How low can the lattice energy of rigid-ion CaZnO₂ be, over all crystal structures?

Ions are modelled as classical hard spheres with central point charges: Ca²⁺ of radius 1 Å, Zn²⁺ of radius 0.6 Å and O²⁻ of radius 1.4 Å. Two ions that don't overlap have the energy Z_i Z_j/r, with r in Å, so the unit is e²/(4πε₀ Å), about 14.4 eV. The radii only define a model, which needn't reproduce a real compound. Bound E₀, the infimum of the Ewald energy per formula unit over all periodic arrangements with the composition CaZnO₂, at any density and with any cell.

Bounds are rounded outwards (lower ones down, upper ones up), and the separate crystals' energies up. Gaps come from the printed bounds, as does the final percentage saved, which is rounded up.

Onsager spreads each charge over its ion's surface. By Newton's theorem no pair energy changes, and the total with the self-energies Z²/(2R) is a nonnegative field energy. So E₀ ≥ −(4/1 + 4/0.6 + 8/1.4)/2 ≈ −(4 + 6.6667 + 5.7143)/2 ≥ −8.20. Shells of like sign may overlap, since that only lowers their repulsion. So the cations' shells can grow by δ if the anions' shrink by δ. The best δ solves 4/(1 + δ)² + 4/(0.6 + δ)² = 8/(1.4 − δ)², and δ = 0.33 gives E₀ ≥ −(4/1.33 + 4/0.93 + 8/1.07)/2 ≈ −(3.0075 + 4.3011 + 7.4766)/2 ≥ −7.393.

The contact distances are Ca–Ca 2, Ca–Zn 1.6, Ca–O 2.4, Zn–Zn 1.2, Zn–O 2, O–O 2.8, and the radius ratios are 0.71 and 0.43. Each structure type (or its antitype) below has its free parameters tuned within a range and is shrunk until ions touch. Only the nearest shells are listed.
type | O around Ca | O around Zn | touching, to 0.5% | volume (Å³) | E, at most
α-NaFeO₂ (c/a = 5.77) | 6 at 2.40, 6 at 3.79 | 6 at 2.03, 6 at 3.57 | Ca–O | 42.1 | −6.187
γ-LiFeO₂ (c/a = 1.84) | 6 at 2.40–2.41, 8 at 3.93 | 2 at 2.00, 4 at 2.40 | Ca–O, Zn–O | 50.5 | −6.048
chalcopyrite (c/a = 1.5) | 4 at 2.40, 4 at 3.52 | 4 at 2.00, 4 at 3.76 | Ca–O, Zn–O | 61.1 | −6.011
The first is R-3m (hexagonal axes) with a = 2.936 and c/a = 5.769, Ca at (0, 0, 0), Zn at (0, 0, 1/2), O at (0, 0, 0.233). Separate crystals, CaO (rock salt type, −2.912) + ZnO (rock salt type, −3.495), give −6.407, which is lower.
The α-NaFeO₂ type lies 1.206 above the better smearing bound. No shells overlap in it, so all of that is field energy.

More generally, replace each pair energy by a smooth h_ij(r) that is no larger beyond contact. If the matrix of Fourier transforms ĥ_ij(k) is positive semidefinite, the sum of h over all pairs and self-pairs is a sum of squares over k, so E₀ ≥ −[h_CaCa(0) + h_ZnZn(0) + 2h_OO(0)]/2. A semidefinite program takes h_ij as a Gaussian-smoothed pair energy plus a polynomial in r² times a Gaussian, and interval arithmetic verifies it. Its dual is the relaxed optimum, a set of neighbour shells (uncertified, and counted only above 0.02 neighbours) that no crystal need have. Gaps are relative to the best lattice energy found.
method | O touching Ca | O touching Zn | h_CaCa(0), h_ZnZn(0), h_OO(0) | lower bound | gap | seconds (per Gaussian width)
ionic radii | – | – | 4.000, 6.667, 2.857 | −8.20 | 28% | –
shifted radii | – | – | 3.008, 4.301, 3.738 | −7.393 | 15% | –
degree 3 | 6.68 | 9.36 | 2.727, 3.714, 3.539 | −6.760 | 5.5% | 1.3
degree 7 | 6.24 | 8.45 | 2.618, 3.654, 3.479 | −6.615 | 3.2% | 2.4
degree 15 | 6.26 | 8.32 | 2.5945, 3.6116, 3.4992 | −6.603 | 3.1% | 3.5
degree 23 | 6.25 | 8.32 | 2.595, 3.613, 3.498 | −6.602 | 3.0% | 9.3
So −6.602 ≤ E₀ ≤ −6.407.

nearest shells | relaxed optimum | α-NaFeO₂ type
Ca around Ca | 0.53 at 3.42, 7.99 at 4.69 | 6 at 2.94, 6 at 5.08
Zn around Ca | 6.94 at 2.93, 5.64 at 4.24 | 6 at 3.29, 6 at 4.41
O around Ca | 6.25 at 2.40, 15.6 at 4.35 | 6 at 2.40, 6 at 3.79
Zn around Zn | 5.69 at 2.45, 11.9 at 3.79 | 6 at 2.94, 6 at 5.08
O around Zn | 8.32 at 2.00, 19.8 at 3.85 | 6 at 2.03, 6 at 3.57
O around O | 10.8 at 2.80, 13.1 at 4.16 | 3 at 2.81, 6 at 2.94
Without the hard cores between like charges, the bound falls to −6.605.

So forming CaZnO₂ from the separate crystals above can save at most 3.1% of their lattice energy.